Anticommutation bounds for the XYZ model on an 11-site fragment of the face-centred cubic lattice

With Pauli matrices X, Y, Z on 11 sites, H is the sum of
XᵢXⱼ + 3YᵢYⱼ + 4ZᵢZⱼ on i–j = 1–3, 1–5, 2–4, 2–5, 3–5, 4–5, 5–6, 6–7, 7–8, 7–9, 7–10, 7–11, 8–10, 9–11
Bound its lowest eigenvalue E₀.

Bounds, including those on the stars' eigenvalues, are rounded outwards (lower ones down, upper ones up). Percentages come from the printed bounds.

The 42 terms alone give E₀ ≥ −14×1 − 14×3 − 14×4 = −112. If strings P anticommute in pairs, (Σ cP)² = Σ c². Split H into such groups, and add up their minima:
  X₁X₃ ≥ −1
  3Y₁Y₃ + 4Z₁Z₅ + X₃X₅ ≥ −√26
  4Z₁Z₃ + X₁X₅ + 3Y₃Y₅ ≥ −√26
  3Y₁Y₅ + 4Z₃Z₅ + X₅X₆ ≥ −√26
  X₂X₄ + 4Z₂Z₅ + 3Y₄Y₅ ≥ −√26
  3Y₂Y₄ + X₂X₅ + 4Z₄Z₅ ≥ −√26
  4Z₂Z₄ + 3Y₂Y₅ + X₄X₅ ≥ −√26
  3Y₅Y₆ + 4Z₆Z₇ ≥ −5
  4Z₅Z₆ + 3Y₆Y₇ ≥ −5
  X₆X₇ + 4Z₇Z₉ + 3Y₇Y₁₁ ≥ −√26
  X₇X₈ + 3Y₇Y₁₀ + 4Z₈Z₁₀ ≥ −√26
  3Y₇Y₈ + 4Z₇Z₁₀ + X₈X₁₀ ≥ −√26
  4Z₇Z₈ + X₇X₁₀ + 3Y₈Y₁₀ ≥ −√26
  X₇X₉ + 4Z₇Z₁₁ + 3Y₉Y₁₁ ≥ −√26
  3Y₇Y₉ + X₇X₁₁ + 4Z₉Z₁₁ ≥ −√26
  X₉X₁₁ ≥ −1
So E₀ ≥ −2×1 − 12×√26 − 2×5 ≥ −73.189.

Halving some terms between two groups does better:
  X₁X₃ + 1.5Y₁Y₅ + 2Z₃Z₅ ≥ −√7.25
  3Y₁Y₃ + 4Z₁Z₅ + X₃X₅ ≥ −√26
  4Z₁Z₃ + X₁X₅ + 3Y₃Y₅ ≥ −√26
  1.5Y₁Y₅ + 2Z₃Z₅ + X₅X₆ ≥ −√7.25
  X₂X₄ + 3Y₂Y₅ + 4Z₄Z₅ ≥ −√26
  3Y₂Y₄ + 4Z₂Z₅ + X₄X₅ ≥ −√26
  4Z₂Z₄ + X₂X₅ + 3Y₄Y₅ ≥ −√26
  3Y₅Y₆ + 4Z₆Z₇ ≥ −5
  4Z₅Z₆ + 3Y₆Y₇ ≥ −5
  X₆X₇ + 2Z₇Z₉ + 1.5Y₇Y₁₁ ≥ −√7.25
  X₇X₈ + 4Z₇Z₁₀ + 3Y₈Y₁₀ ≥ −√26
  3Y₇Y₈ + X₇X₁₀ + 4Z₈Z₁₀ ≥ −√26
  4Z₇Z₈ + 3Y₇Y₁₀ + X₈X₁₀ ≥ −√26
  X₇X₉ + 4Z₇Z₁₁ + 3Y₉Y₁₁ ≥ −√26
  3Y₇Y₉ + X₇X₁₁ + 4Z₉Z₁₁ ≥ −√26
  2Z₇Z₉ + 1.5Y₇Y₁₁ + X₉X₁₁ ≥ −√7.25
So E₀ ≥ −4×√7.25 − 10×√26 − 2×5 ≥ −71.761.

Or split H into stars, each with half of each of one site's bonds. Their lowest eigenvalues are at least −5.51 for {1,2,3,4,6,8,9,10,11} and −11.339 for {5,7}, so E₀ ≥ −72.268.

From above, take a stabilizer state with X₁X₃ = Y₁Y₃ = X₂X₄ = Y₂Y₄ = X₅X₆ = Y₅Y₆ = X₇X₁₀ = Y₇Y₁₀ = X₉X₁₁ = Y₉Y₁₁ = −1. Then Z₁Z₃ = −X₁X₃·Y₁Y₃ = −1, Z₂Z₄ = −X₂X₄·Y₂Y₄ = −1, Z₅Z₆ = −X₅X₆·Y₅Y₆ = −1, Z₇Z₁₀ = −X₇X₁₀·Y₇Y₁₀ = −1 and Z₉Z₁₁ = −X₉X₁₁·Y₉Y₁₁ = −1. The other 27 terms average 0, as each anticommutes with one of these (X₁X₅ with Y₁Y₃, Y₁Y₅ with X₁X₃, Z₁Z₅ with X₁X₃, X₂X₅ with Y₂Y₄, Y₂Y₅ with X₂X₄, Z₂Z₅ with X₂X₄, X₃X₅ with Y₁Y₃, Y₃Y₅ with X₁X₃, …). So E₀ ≤ −5×4 − 5×3 − 5×1 = −40.

A Lanczos vector on 2048 states certifies E₀ ≤ −43.01925. Relative to that upper bound, the groups are 67% off, the stars 68% and the stabilizer state 7.0%. A moment bound minimizes ⟨H⟩ requiring only ⟨O†O⟩ ≥ 0, for O in the span of 1 and:
  the 33 single Paulis (24 moments after symmetry): E₀ ≥ −64.001, 49% off
  the 42 terms, knowing only which anticommute (Lovász): E₀ ≥ −71.645, 67% off
  the terms, with their true products (81 moments): E₀ ≥ −43.0193, <0.001% off
  + all strings on a site or bond (138 moments, 0.1 s): E₀ ≥ −43.0193, <0.001% off
  + products of touching terms (333 moments, 2 s): E₀ ≥ −43.0193, <0.001% off
  + products of any two terms (1398 moments, 130 s): E₀ ≥ −43.0193, <0.001% off

Uncertified means of each type of term:
term | Lovász | last relaxation | a ground state
XX | −0.228 | −0.363 | −0.363
YY | −0.587 | −0.376 | −0.376
ZZ | −0.782 | −0.396 | −0.396